Two-sided bounds for a Dirac particle in an algebraic well

In the continuum in two dimensions (ħ = c = 1, unit mass), the radial Dirac equations are G′ + κG/r = (1 + E − V)F and F′ − κF/r = (1 − E + V)G, with V = −0.5/(1 + 0.1r²)². Bound the lowest level above −1 for κ = −1/2, κ = −3/2 and κ = 1/2. Errors are relative to the binding energy 1 − E.

Bounds are rounded outwards (lower ones down, upper ones up). Errors come from the printed numbers.

Eliminating F shows that Q = ∫[(G′ + κG/r)²/(1 + E − V) + (1 − E + V)G²] dr vanishes on an eigenfunction. Its denominator is positive for E > −1, as V ≤ 0. Completing the square with any guess y(r) for −F/G gives Q ≥ ∫(1 + y²)(L − E)G² dr, where L = V + (1 − y² + y′ − 2κy/r)/(1 + y²). So E ≥ inf L. Since Q falls as E rises, any G with Q < 0 at a trial energy under 1 puts a level below it (Talman's minimax). Averages are taken in G². From a simple start, and with coefficients from convex optimization, each step adds the term that does best and can be rounded and proved in interval arithmetic, with near ties going to the shorter formula. A few of the others, picked by rank, are compared with it, using unrounded and uncertified optima. The tables give L at a few radii, the lower bound's error, and the time to round and prove it. Errors are measured from the middle of a validated node count's interval.

Take κ = −1/2.
1. With y = 0.2, L = V + (0.96 + 0.2/r)/1.04 ≥ 0.7, tightest at r ≈ 1.1.
2. Adding r e^(−0.2r) removes 93% of the error. That gain would be 94% as large with r/(25 + r²) and 35% with e^(−0.2r). The constant drops out. With y = 0.187r e^(−0.2r), y′ + y/r = 0.0374(10 − r)e^(−0.2r) and L ≥ 0.8085, tightest at r ≈ 1.2 and 5.2.
3. Adding r e^(−2r) removes 35% of the error. That gain would be 87% as large with r/(0.25 + r²) and 8.8% with r/√(1 + r²). With y = 0.1857r e^(−0.2r) − 0.03r e^(−2r), y′ + y/r = 0.03714(10 − r)e^(−0.2r) + 0.06(r − 1)e^(−2r) and L ≥ 0.8112, tightest at r ≈ 0, 1.2 and 5.2.
4. Adding r/√(0.04 + r²) removes 43% of the error. That gain would be 99% as large with r/(0.2 + r) and 29% with e^(−r). With y = 0.17r e^(−0.2r) − 0.121r e^(−2r) + 0.0267r/√(0.04 + r²), y′ + y/r = 0.034(10 − r)e^(−0.2r) + 0.242(r − 1)e^(−2r) + 0.1335(2 + 25r²)/(1 + 25r²)^(3/2) and L ≥ 0.8134, tightest at r ≈ 0.44, 1.5 and 5.0.
A node count gives 0.8162900 < E < 0.8162901.
step | L(0.2) | L(0.8) | L(1.7) | L(3.1) | L(6) | error | time
1 | 1.389 | 0.722 | 0.735 | 0.855 | 0.931 | 63% | 20 ms
2 | 0.8531 | 0.8149 | 0.8118 | 0.8192 | 0.8118 | 4.2% | 60 ms
3 | 0.8192 | 0.8137 | 0.8147 | 0.8212 | 0.8141 | 2.8% | 0.1 s
4 | 0.8330 | 0.8157 | 0.8140 | 0.8193 | 0.8166 | 1.6% | 0.2 s
G = √r e^(−0.46r) has ⟨V⟩ ≈ −0.27338 and ⟨0.46²/(1.828 − V)⟩ ≈ 0.10120, whose sum is below −0.172, so E ≤ 0.828 (6.4%). G = √r e^(−0.726√(r² + 4)) has ⟨V⟩ ≈ −0.29242272 and ⟨(0.726r/√(4 + r²))²/(1.816355 − V)⟩ ≈ 0.10877685, whose sum is below −0.183645, so E ≤ 0.816355 (0.035%). The Schrödinger equation gives about 0.81765, rest mass included, which these bounds exclude even without the node count.

Take κ = −3/2.
1. With y = 0.08 + 0.078r e^(−0.2r), y′ + 3y/r = 0.24/r + 0.0156(20 − r)e^(−0.2r) and L ≥ 0.9727, tightest at r ≈ 1.7 and 9.5.
2. Adding r e^(−0.5r) removes 74% of the error. That gain would be 87% as large with r/(4 + r²). The constant drops out. With y = 0.087r e^(−0.2r) + 0.102r e^(−0.5r), y′ + 3y/r = 0.0174(20 − r)e^(−0.2r) + 0.051(8 − r)e^(−0.5r) and L ≥ 0.9839, tightest at r ≈ 2.3 and 6.6.
A node count gives 0.98788 < E < 0.98789.
step | L(1) | L(2.6) | L(4.8) | L(8.7) | L(20) | error | time
1 | 1.0191 | 0.9885 | 0.9933 | 0.9732 | 0.9883 | 125% | 80 ms
2 | 1.0307 | 0.9846 | 0.9855 | 0.9857 | 0.9976 | 33% | 0.1 s
G = r^(3/2) e^(−0.4r) has ⟨V⟩ ≈ −0.088280 and ⟨0.4²/(1.9889 − V)⟩ ≈ 0.077178, whose sum is below −0.0111, so E ≤ 0.9889 (8.4%).

Take κ = 1/2.
1. With y = −0.8/r + 0.17, y′ − y/r = 1.6/r² − 0.17/r and L ≥ 0.9435, tightest at r ≈ 2.0 and ∞.
2. Adding e^(−r) removes 76% of the error. That gain would be 95% as large with r/(25 + r²). With y = −0.46/r + 0.12 − 0.9e^(−r), y′ − y/r = 0.92/r² − 0.12/r + 0.9(1 + r)e^(−r)/r and L ≥ 0.9705, tightest at r ≈ 3.0.
3. Adding r/(25 + r²) removes 77% of the error. That gain would be 94% as large with r e^(−0.2r). With y = −0.58/r + 0.08 − 0.56e^(−r) + 0.727r/(25 + r²), y′ − y/r = 1.16/r² − 0.08/r + 0.56(1 + r)e^(−r)/r − 1.454r²/(25 + r²)² and L ≥ 0.9769, tightest at r ≈ 2.7 and 7.3.
A node count gives 0.978801 < E < 0.978802.
step | L(0.7) | L(2.1) | L(4) | L(7.1) | L(10) | error | time
1 | 1.1259 | 0.9438 | 0.9817 | 0.9875 | 0.9788 | 167% | 80 ms
2 | 0.9798 | 0.9763 | 0.9739 | 0.9826 | 0.9822 | 39% | 0.1 s
3 | 0.9928 | 0.9775 | 0.9775 | 0.9769 | 0.9775 | 9.0% | 0.2 s
G = r^(3/2) e^(−0.45r) has ⟨V⟩ ≈ −0.106808 and ⟨(2/r − 0.45)²/(1.9799 − V)⟩ ≈ 0.086650, whose sum is below −0.0201, so E ≤ 0.9799 (5.2%). G = r^(3/2) e^(−0.47√(r² + 0.64)) has ⟨V⟩ ≈ −0.1089870 and ⟨(2/r − 0.47r/√(0.64 + r²))²/(1.97962 − V)⟩ ≈ 0.0885983, whose sum is below −0.02038, so E ≤ 0.97962 (3.9%).

Without the node counts, the best bounds above put E(−3/2) − E(−1/2) between 0.1675 and 0.1755, and E(1/2) − E(−3/2) between −0.0120 and −0.0042, which fixes the sign of this spin–orbit splitting.